Certified correlations of the spin-½ Heisenberg two-leg ladder with four-spin exchange

Each cell n ∈ ℤ has spins aₙ and bₙ of length ½ (ħ = 1), and

H = Σₙ [aₙ·aₙ₊₁ + bₙ·bₙ₊₁ + 0.75 aₙ·bₙ − (aₙ·aₙ₊₁)(bₙ·bₙ₊₁)].

Bound the mean of O = bₙ·aₙ₊₁, averaged over n, in every ground state, and then other correlations.

Bounds, including those on probabilities, are rounded outwards (lower ones down, upper ones up). Widths and probabilities come from the printed bounds.

The spectrum of O runs from −0.75 to 0.25. A matrix-product state of bond dimension χ = 48 has energy at most U = −1.3094 per cell. A ground state of H is a trial state for H + tΣₙO, so if that operator's energy is at least L(t), then t⟨O⟩ ≥ L(t) − U.

For t = 1, that operator is the sum of the translates of

K = 0.48 a₁·a₂ + 0.52 a₂·a₃ + 0.52 b₁·b₂ + 0.48 b₂·b₃ + 0.12 a₁·b₁ + 0.51 a₂·b₂ + 0.12 a₃·b₃ − 0.5 (a₁·a₂)(b₁·b₂) − 0.5 (a₂·a₃)(b₂·b₃) + 0.5 b₁·a₂ + 0.5 b₂·a₃.

The sectors of K begin at −1.318 for total spin 0, −1.32604 for 1, −0.296 for 2 and 0.875 for 3. So ⟨O⟩ ≥ (−1.327 + 1.3094)/1 ≥ −0.018.

Averaged over translations, any state's density matrix on the consecutive sites b₁, a₂, b₂, a₃, b₃, a₄, b₄, a₅, b₅, a₆ (written b₁…a₆) has equal marginals on its first and last eight spins. Minimizing the energy over all such matrices, at round values of t picked with hindsight from the optimization below, gives:

t | L(t) | ⟨O⟩
−2 | −1.759 | ≤ 0.225
−1 | −1.533 | ≤ 0.224
−0.5 | −1.426 | ≤ 0.234
0.2 | −1.2883 | ≥ 0.105
0.5 | −1.240 | ≥ 0.138
1 | −1.215 | ≥ 0.094

With t optimized for each side, and shown rounded, the interval closes as follows. Each row rests on separate certificates, which are not printed. At infinite t, H drops out, which leaves a bound on O alone, such as an end of its spectrum. Widths are fractions of the operator's spectral range.

best cluster tried of each length, by L(0) | L(0) | best t (lower, upper) | ⟨O⟩ | width | time
a₁…b₂ | −2.112 | 2.39, −∞ | −0.476 to 0.25 | 73% | 0.03 s
a₁…a₃ | −1.671 | 1.804, −∞ | −0.241 to 0.25 | 49% | 0.04 s
a₁…b₃ | −1.394 | 0.728, −∞ | 0.003 to 0.25 | 25% | 0.05 s
a₁…a₄ | −1.386 | 0.78, −5.0 | 0.021 to 0.243 | 22% | 0.07 s
a₁…b₄ | −1.386 | 0.78, −5.0 | 0.021 to 0.243 | 22% | 0.1 s
a₁…a₅ | −1.333 | 0.51, −1.8 | 0.115 to 0.229 | 11% | 0.2 s
b₁…a₆ | −1.326 | 0.51, −1.24 | 0.139 to 0.223 | 8.4% | 0.8 s

Without any U, b₁…a₆ allows −0.75 to 0.25; with U = −0.74999 (χ = 1), −0.418 to 0.25; with U = −1.001 (χ = 2), −0.212 to 0.25; with U = −1.288 (χ = 4), 0.103 to 0.235; with U = −1.3064 (χ = 8), 0.133 to 0.225.

The same method bounds other means. The last two columns, from the density matrix that gives L(0) and from the trial state, are uncertified.

operator | spectral range | proved on b₁…a₆ | width | at L(0) | trial state
aₙ·aₙ₊₁ | 1 | −0.428 to −0.339 | 8.9% | −0.388 | −0.367
aₙ·bₙ | 1 | −0.474 to −0.252 | 22% | −0.370 | −0.407
(aₙ·aₙ₊₁)(bₙ·bₙ₊₁) | 0.75 | 0.239 to 0.295 | 7.5% | 0.272 | 0.271
bₙ·aₙ₊₁ | 1 | 0.139 to 0.223 | 8.4% | 0.190 | 0.194
bₙ·aₙ₊₂ | 1 | −0.197 to −0.050 | 15% | −0.123 | −0.109
aₙ·aₙ₊₂ | 1 | 0.084 to 0.200 | 12% | 0.148 | 0.119
bₙ·aₙ₊₃ | 1 | 0.027 to 0.163 | 14% | 0.108 | 0.063
aₙ·aₙ₊₃ | 1 | −0.234 to −0.041 | 19% | −0.141 | −0.071
bₙ·aₙ₊₄ | 1 | −0.198 to 0.010 | 21% | −0.122 | −0.038

These averages over n have consequences. The spins aₙ and aₙ₊₁ are entangled for at least some n, as −0.339 < −0.25, the limit for separable states, and form a singlet with mean probability 58.9 to 67.8%. The spins aₙ and bₙ are entangled for at least some n, as −0.252 < −0.25, and form a singlet with mean probability 50.2 to 72.4%. The sign of ⟨bₙ·aₙ₊₄⟩ stays open.